Spectral gap of wires joined as a Petersen graph

The wires are AF, BG, DE, FH of length 1; AB, BC, EJ, FI, GI, HJ of length 2; AE, CD, CH, DI, GJ of length 3. The Hamiltonian is −d²/dx², with ψ continuous and outgoing slopes that add up to zero at each vertex, so λ₁ = 0. Bound the gap λ₂. Which wire's length matters most?

Bounds are rounded outwards (lower ones down, upper ones up). Percentages and ratios come from the printed bounds.

No single cut disconnects the graph, so rearrangement compares it with a ring of the same length 31: λ₂ ≥ 4π²/961 ≥ 0.0410.

From above, take ψ linear on each wire, with A = −2, B = −9, C = −8, D = 11, E = 12, F = −3, G = −6, H = −4, I = 1, J = 4.

wire | ℓ | ∫ψ′² | ∫ψ | ∫ψ²
AB | 2 | 49/2 | −11 | 206/3
AE | 3 | 196/3 | 15 | 124
AF | 1 | 1 | −5/2 | 19/3
BC | 2 | 1/2 | −17 | 434/3
BG | 1 | 9 | −15/2 | 57
CD | 3 | 361/3 | 9/2 | 97
CH | 3 | 16/3 | −18 | 112
DE | 1 | 1 | 23/2 | 397/3
DI | 3 | 100/3 | 18 | 133
EJ | 2 | 32 | 16 | 416/3
FH | 1 | 1 | −7/2 | 37/3
FI | 2 | 8 | −2 | 14/3
GI | 2 | 49/2 | −5 | 62/3
GJ | 3 | 100/3 | −3 | 28
HJ | 2 | 32 | 0 | 32/3
all | 31 | 2347/6 | −9/2 | 1090

With its mean removed, λ₂ ≤ (2347/6)/(1090 − (−9/2)²/31) = 145514/405237 ≤ 0.3591.

On all such functions, ∫ψ′² − 0.33∫ψ² has the diagonal (1.173, 1.45, 0.2867, 0.8967, 1.173, 2.06, 1.173, 1.173, 0.5633, 0.5633) and the off-diagonals −1.055 for ℓ = 1, −0.61 for ℓ = 2 and −0.4983 for ℓ = 3. Of its pivots 1.17, 1.13, −0.042, 6.84, 1.31, 1.11, 0.357, 0.548, 0.288, 0.265, one is negative, so these functions' gap exceeds 0.33. The rest of a general ψ vanishes at the vertices, adds its energy without a cross term, and costs at least π²/9. By Cauchy–Schwarz, 1/λ₂ ≤ 1/0.33 + 9/π², so λ₂ ≥ 0.2536. Dividing the wires into equal elements, the same two arguments give:

length | nodes | lower | upper | width/upper | time
1 | 26 | 0.2970 | 0.3063 | 3.0% | 2 ms
1/2 | 57 | 0.2983 | 0.3007 | 0.80% | 3 ms
1/4 | 119 | 0.29867 | 0.29925 | 0.19% | 8 ms
1/8 | 243 | 0.29875 | 0.29890 | 0.050% | 40 ms

On a wire of length ℓ, a solution of energy k² is fixed by its end values, which allows an exact count. The number of levels below k² is Σ⌊kℓ/π⌋ plus the number of negative Gaussian pivots of the vertex matrix with diagonal Σ cot kℓ and off-diagonals −1/sin kℓ.

Here every kℓ is below π, so only the pivots count.

k | pivots, A to J | count
0.5466 | 2.09, 2.07, −0.232, 5.83, 1.77, 1.85, 0.510, 0.706, 0.191, 0.00039 | 1
0.54661 | 2.09, 2.07, −0.232, 5.83, 1.77, 1.85, 0.510, 0.705, 0.190, −0.00027 | 2

The count alone gives 0.298771 ≤ λ₂ ≤ 0.298783, and its lower bound is 7.3 times the first one.

Shortening a wire cannot lower λ₂. Here each in turn loses a length of 1/2.

wire | trial ψ at its vertices | new λ₂ ≥ | new λ₂ ≤ | change of midpoint
CD | −8, 11 | 0.32218 | 0.32219 | +7.8%
AE | −2, 12 | 0.29958 | 0.29959 | +0.27%
DI | 11, 1 | 0.30219 | 0.30221 | +1.1%
GJ | −6, 4 | 0.30363 | 0.30364 | +1.6%
EJ | 12, 4 | 0.30198 | 0.30199 | +1.1%
HJ | −4, 4 | 0.30368 | 0.30369 | +1.6%
AB | −2, −9 | 0.29994 | 0.29995 | +0.39%
GI | −6, 1 | 0.30199 | 0.30200 | +1.1%
CH | −8, −4 | 0.31121 | 0.31122 | +4.2%
FI | −3, 1 | 0.30117 | 0.30118 | +0.80%
BG | −9, −6 | 0.31230 | 0.31231 | +4.5%
AF | −2, −3 | 0.29948 | 0.29949 | +0.24%
BC | −9, −8 | 0.31487 | 0.31488 | +5.4%
DE | 11, 12 | 0.30447 | 0.30448 | +1.9%
FH | −3, −4 | 0.30179 | 0.30180 | +1.0%

Among these, the largest rise is 7.8%, for CD.